Is there a bond in the 6hγ state of an electron and the charges 1 and 1/3?

An electron in ℝ³ has H = −½Δ − 1/r_A − 1/(3r_B) in atomic units, with A and B fixed R apart. In ξ = (r_A+r_B)/R and η = (r_B−r_A)/R, the level that becomes 6h in the united atom, 6hγ, has axial angular momentum m = 4, no node in ξ and one node in η. With its energy E(R), does W = E + 1/(3R) have a well, or dip under its limit at infinite R?

Bounds are rounded outwards (lower ones down, upper ones up), with the well's depth rounded down and distances after "good to" up. The percentage comes from the printed numbers.

5gγ and 6hγ never cross, so at large R they end at −1/50 (n = 5 on A) and −1/72 (n = 6 on A), 6hγ with parabolic numbers n₁ = 0, n₂ = 1. There W ≈ −1/72 − 3/R² + 174/R³ (uncertified), which attracts at long range through the n = 6 state's dipole in the field of charge 1/3.

With E = −2p²/R², 2r_Ar_B(H−E) is the sum of X = −∂(ξ²−1)∂ + 16/(ξ²−1) + p²(ξ²−1) − (4/3)Rξ on ξ > 1 and Y = −∂(1−η²)∂ + 16/(1−η²) + p²(1−η²) − (2/3)Rη on |η| < 1. X's lowest eigenvalue α and Y's second β grow with p and cancel at the level, so 6hγ lies above a trial energy exactly when α + β > 0 there. On Laguerre and Legendre series, X and Y are diagonal plus a sum of squares. Dropping the squares beyond a cut gives exact floors under α and β, and zeroing the coefficients beyond it gives ceilings.
An uncertified scan of the curve suggests three distances, and their energies the trial value W = −0.014015, where p² = (1/6)R + 0.0070075R²:
R = 60, p² ≈ 35.227: α ≥ −51.5 and β ≥ 51.8, so α + β ≥ 0.3.
R = 80, p² ≈ 58.181: α ≤ −62.366 and β ≤ 62.362, so α + β ≤ −0.004.
R = 100, p² ≈ 86.742: α ≥ −72.843 and β ≥ 72.858, so α + β ≥ 0.015.
So W is under −0.014015 at 80 but above it at 60 and 100, and has a minimum between. Shorter cuts at N Laguerre and L Legendre terms show how many that takes:
N | L | W(60) ≥ | W(80) ≤ | W(100) ≥ | well? | time
2 | 5 | −0.0172200 | −0.0129414 | −0.0307671 | undecided | 5 ms
2 | 7 | −0.0146689 | −0.0138270 | −0.0171925 | undecided | 5 ms
2 | 9 | −0.0141222 | −0.0139847 | −0.0153383 | undecided | 5 ms
2 | 11 | −0.0141156 | −0.0139930 | −0.0141430 | undecided | 5 ms
3 | 13 | −0.0139166 | −0.0140156 | −0.0140142 | yes | 6 ms
4 | 15 | −0.0139142 | −0.0140159 | −0.0140127 | yes | 8 ms

Closer triples narrow it. W(86) is at least 3.9×10⁻⁷ under W(84) and 5.0×10⁻⁸ under W(88). So a minimum lies within 2 of 86, where W ≤ −0.0140188.

Here are more enclosures along 6hγ. The kinetic energy T, and W's slope, which the virial theorem gives as −(W+T)/R from unrounded values, are uncertified.
R | E | W + 1/72 | T | slope
52 | [−0.020167, −0.020166] | [0.000132, 0.000134] | 0.0153 | −2.9×10⁻⁵
69 | [−0.018819, −0.018818] | [−0.000100, −0.000098] | 0.0143 | −4.8×10⁻⁶
86 | [−0.017895, −0.017894] | [−0.000131, −0.000129] | 0.0140 | −8×10⁻⁸
110 | [−0.017035, −0.017034] | [−0.000116, −0.000114] | 0.0139 | 9.2×10⁻⁷
140 | [−0.016359, −0.016358] | [−0.000090, −0.000088] | 0.0139 | 8.1×10⁻⁷
220 | [−0.015450, −0.015449] | [−0.000046, −0.000044] | 0.0139 | 3.3×10⁻⁷
300 | [−0.015027, −0.015026] | [−0.000027, −0.000026] | 0.0139 | 1.6×10⁻⁷

To cover the gaps between these points, note that the product RE falls as R grows, with slope −T. So a floor under E at R keeps W ≥ −0.01413 inwards as far as (RE + 1/3)/(−0.01413):
E(300) ≥ −0.01503 gives RW ≥ −4.509 + 1/3, good to 295.6.
E(295.6) ≥ −0.01505 gives RW ≥ −4.44878 + 1/3, good to 291.3.
E(291.3) ≥ −0.01507 gives RW ≥ −4.389891 + 1/3, good to 287.1.
E(287.1) ≥ −0.01508 gives RW ≥ −4.329468 + 1/3, good to 282.9.
E(282.9) ≥ −0.0151 gives RW ≥ −4.27179 + 1/3, good to 278.8.
E(278.8) ≥ −0.01512 gives RW ≥ −4.215456 + 1/3, good to 274.8.
E(274.8) ≥ −0.01514 gives RW ≥ −4.160472 + 1/3, good to 270.9.
E(270.9) ≥ −0.01516 gives RW ≥ −4.106844 + 1/3, good to 267.1.
E(267.1) ≥ −0.01517 gives RW ≥ −4.051907 + 1/3, good to 263.2.
E(263.2) ≥ −0.01519 gives RW ≥ −3.998008 + 1/3, good to 259.4.
In all, 178 steps reach 0, the shortest 0.59 long at R = 81.8. W ≥ −0.01404 takes 499 steps (3.4 s). W ≥ −0.014022 takes 1338 steps (8.4 s).

So the least W for R ≤ 300 is in [−0.014022, −0.0140188], a gap of 2.5% of the depth 0.000129 that comes next. 6hγ is bound by at least 0.000129 hartree (0.0035 eV) against −1/72. Multiplying both charges by t, at R/t, multiplies E by t² and the repulsion by t³, so it stays bound for t < 1 + 0.000129×86/(1/3), which is at least 1.033.